Cluster expansion of a lattice gas on the hexagonal lattice of chains: how to share the energy among clusters

The infinite hexagonal lattice of chains consists of the integer points (x, y, z), with metric R² = 3x² + 3xy + 3y² + 2z². Each site has an occupation n = 0 or 1, and H = Σ V nᵢnⱼ + Σ W nᵢnⱼnₖ − Σ μ nᵢ, counting each pair once, with couplings labelled by symmetry class. W₁ acts on every image of the equilateral triangle (0,0,0), (1,0,0), (0,1,0) (2 per site). W₂ acts on every image of the right triangle (0,0,0), (1,0,0), (0,0,1) (12 per site).

class | R² | example | pairs per site
1 | 2 | (0,0,0) to (0,0,1) | 1
2 | 3 | (0,0,0) to (1,0,0) | 3

Bound the ground-state energy per site, E₀, for (V₁, V₂, W₁, W₂, μ) = (3, 2, −1, 1, 13), (3, 1, 1, 1, 33) and (12, 5, −2, −1, 3).

Lower bounds given as decimals are rounded down. Gaps come from the printed bounds.

With spatial averages θ = ⟨n⟩, P = ⟨nᵢnⱼ⟩ and T = ⟨nᵢnⱼnₖ⟩, the energy per site is E = V₁P₁ + 3V₂P₂ + 2W₁T₁ + 12W₂T₂ − μθ. If a cluster's energy ε averages to E over its symmetry images, then E₀ ≥ min ε. Equal shares divide each coefficient by the number of such terms in the cluster. Optimized shares, from a linear program, move weight between terms that are congruent under the lattice's symmetries. Consistent marginals also allow differences of congruent products that are not in H, which average to zero too. Every bound is checked exactly on all states. The clusters need not be nested, and a site's letter also stands for its value.

sites | cluster | terms in θ, P₁, P₂, T₁, T₂ | states up to symmetry
6 | a (0,0,0), b (1,0,0), c (0,1,0), d (0,0,1), e (1,0,1), f (0,1,1) | 6, 3, 6, 2, 12 | 13
9 | a (0,0,−1), b (0,−1,0), c (1,−1,0), d (−1,0,0), e (0,0,0), f (1,0,0), g (−1,1,0), k (0,1,0), l (0,0,1) | 9, 2, 12, 6, 12 | 78
10 | a (0,0,0), b (1,0,0), c (0,1,0), d (0,0,1), e (1,0,1), f (0,1,1), g (1,1,1), k (0,0,2), l (1,0,2), m (0,1,2) | 10, 6, 11, 4, 28 | 336
14 | a (1,0,0), b (2,0,0), c (0,1,0), d (1,1,0), e (2,1,0), f (0,2,0), g (1,2,0), k (1,0,1), l (2,0,1), m (0,1,1), o (1,1,1), p (2,1,1), r (0,2,1), s (1,2,1) | 14, 7, 24, 12, 48 | 904

The 6-site cluster can be checked by hand. The table below lists its states up to symmetry, with their sums of the terms in θ, P₁, P₂, T₁, T₂, and their energies.
For (3, 2, −1, 1, 13), equal shares for (θ, P₁, P₂, T₁, T₂) are (−13/6, 1, 1, −1, 1), which gives ε₁ ≥ −11/2.
For (3, 1, 1, 1, 33), equal shares are (−11/2, 1, 1/2, 1, 1), which gives ε₂ ≥ −18.
For (12, 5, −2, −1, 3), equal shares are (−1/2, 4, 5/2, −2, −1), which gives ε₃ ≥ −1.

abcdef | sums of its terms | 6ε₁ | 2ε₂ | 2ε₃
000000 | 0, 0, 0, 0, 0 | 0 | 0 | 0
000001 | 1, 0, 0, 0, 0 | −13 | −11 | −1
000011 | 2, 0, 1, 0, 0 | −20 | −21 | 3
000111 | 3, 0, 3, 1, 0 | −27 | −28 | 8
001001 | 2, 1, 0, 0, 0 | −20 | −20 | 6
001010 | 2, 0, 0, 0, 0 | −26 | −22 | −2
001011 | 3, 1, 1, 0, 1 | −21 | −28 | 8
001110 | 3, 0, 1, 0, 0 | −33 | −32 | 2
001111 | 4, 1, 3, 1, 2 | −22 | −33 | 11
011011 | 4, 2, 2, 0, 4 | −4 | −30 | 14
011101 | 4, 1, 2, 0, 2 | −22 | −36 | 10
011111 | 5, 2, 4, 1, 6 | 1 | −33 | 15
111111 | 6, 3, 6, 2, 12 | 36 | −26 | 16

For (3, 2, −1, 1, 13), take particles only where y + z ≡ 0 mod 2 (2-site cell, space group Immm). Its moments (θ, P₁, P₂, T₁, T₂) are (1/2, 0, 1/6, 0, 0), so E₀ ≤ −11/2. The table gives a lowest state of each cluster under equal shares, and its lower bounds. Gaps, in brackets, are relative to the ordering energy (a uniformly random configuration’s energy minus this one’s), −3 + 11/2 = 5/2. Consistent marginals gain nothing over optimized shares on these clusters. An entry “same” repeats the bound to its left.

sites | lowest state | equal | optimized
6 | 001110 | −11/2 | same
9 | 111101111 | −77/9 (122%) | −28/5 (4.0%)
10 | 1110001111 | −751/110 (53%) | −11/2
14 | 01100011001110 | −23/4 (10%) | −11/2

So E₀ = −11/2. On 9 sites equal shares pick 111101111, which, averaged over the cluster's symmetries, gives ⟨e⟩ = 0 but ⟨a⟩ = 1, although these are congruent.

For (3, 1, 1, 1, 33), take vacancies only where x − y − z ≡ 0 mod 3 (3-site cell, space group R-3m). Its moments are (2/3, 1/3, 1/3, 0, 1/6), so E₀ ≤ −18. Gaps, in brackets, are relative to the ordering energy, −53/4 + 18 = 19/4. Consistent marginals gain nothing over optimized shares on these clusters.

sites | lowest state | equal | optimized
6 | 011101 | −18 | same
9 | 111101111 | −167/6 (207%) | −73/4 (5.3%)
10 | 1111001111 | −21.050 (64%) | −18
14 | 01110011110111 | −1059/56 (19%) | −18

So E₀ = −18. On 9 sites equal shares pick 111101111, which gives ⟨be⟩ = 0 but ⟨bc⟩ = 1.

For (12, 5, −2, −1, 3), take particles only where x − y − z ≡ 0 mod 3 (3-site cell, space group R-3m). Its moments are (1/3, 0, 0, 0, 0), so E₀ ≤ −1. Gaps, in brackets, are relative to the ordering energy, 13/4 + 1 = 17/4. Consistent marginals gain nothing over optimized shares on these clusters.

sites | lowest state | equal | optimized
6 | 001010 | −1 | same
9 | 101100011 | −5/3 (16%) | −1
10 | 0011001001 | −6/5 (4.7%) | −1
14 | 01100011000110 | −9/7 (6.7%) | −1

So E₀ = −1.

The linear programs for the two largest clusters took 0.2 s on 10 sites and 0.3 s on 14 sites.